A renormalized lower bound for the spin-½ Ising chain with a field along z

Each site n ∈ ℤ has a spin Sₙ of length ½ (ħ = 1), and

H = Σₙ [SˣₙSˣₙ₊₁ − 0.5 Sᶻₙ].

Bound the ground-state energy per site, e, by consistent marginals that a matrix-product tensor compresses.

Bounds are rounded outwards (lower ones down, upper ones up). Gaps come from the printed numbers.

Turning every second spin by π about z makes the summand −SˣₙSˣₙ₊₁ − 0.5 Sᶻₙ, and all below is in that frame. Take the matrix-product state with A(↑) = [[15, 2], [2, 8]] and A(↓) = [[7, −5], [−5, −5]]. On the entries 11, 12, 22 of a symmetric M, its transfer map M → ΣAMAᵀ is [[274, −10, 29], [−5, 114, 41], [29, 82, 89]], with leading eigenvalue 278.46. Contracting with the fixed point [[0.864, 0.008], [0.008, 0.136]] (shown rounded) on both sides gives ⟨SˣₙSˣₙ₊₁⟩ = 0.1669 and ⟨Sᶻₙ⟩ = 0.3024, so e ≤ −0.3181. Bond dimension χ = 32 gives e ≤ −0.31830. The best product state found has −0.31250, which puts the correlation energy at about 0.00580. Gaps to −0.31830, in brackets below, are fractions of that.

Minimizing the energy over density matrices of a window whose left and right marginals agree gives e ≥ −0.354 on 2 sites (616%), −0.334 on 3 (271%), −0.3267 on 4 (145%), −0.3237 on 5 (93%), −0.3220 on 6 (64%), −0.3210 on 7 (47%) and −0.3204 on 8 (36%), the last in 15 s.

Beyond six sites, keep only ω = (1⊗W⊗1)ρ(1⊗W⊗1)ᵀ, of side 4χ², where W sends the inner spins to the product of their matrices: ↑↑ → [[229, 46], [46, 68]], ↑↓ → [[95, −85], [−26, −50]], ↓↑ → [[95, −26], [−85, −50]], ↓↓ → [[74, −10], [−10, 50]], and so on. If R and L multiply in one more spin's matrix on the right and on the left, the next length's ω′ ⪰ 0 has tr_right ω′ = (1⊗R)ω(1⊗R)ᵀ and tr_left ω′ = (L⊗1)ω(L⊗1)ᵀ. The state is also averaged over the rotation by π about z, which the six-site ρ must respect. The true state meets all these conditions whatever the tensor, so each entry below is a lower bound on e. A column ends when it stalls, closes the gap or reaches a preset length.

sites | side of ρ | the tensor above | a χ = 3 tensor with energy −0.31826 | a χ = 4 tensor with energy −0.31829
8 | 256 | −0.3204 (36%), 0.1 s | −0.3204 (36%), 0.3 s | −0.3204 (36%), 3 s
12 | 4096 | −0.31925 (16%), 0.2 s | −0.31923 (16%), 1 s | −0.31923 (16%), 14 s
16 | 65536 | −0.31888 (10%), 0.3 s | −0.31883 (9.1%), 3 s | −0.31883 (9.1%), 28 s
24 | 2²⁴ | −0.31866 (6.2%), 0.5 s | −0.31854 (4.1%), 5 s | −0.31854 (4.1%), 54 s
32 | 2³² | −0.31860 (5.2%), 0.6 s | −0.31845 (2.6%), 6 s | not run

Compression leaves a gap of 0.00015 at best in this table, 14 times smaller than the 0.00210 of eight full sites. A random χ = 2 tensor gives −0.3198 (26%) on 12 sites. Altogether −0.31845 ≤ e ≤ −0.31830. The lower bound comes from the table's entry for 32 sites and χ = 3, and the upper from the state with χ = 32, by separate certificates that are not printed.

uncertified mean, in the turned frame | optimum on 32 sites, χ = 3 | a trial state of large χ
SˣₙSˣₙ₊₁ | 0.1592 | 0.1592
Sᶻₙ | 0.3185 | 0.3182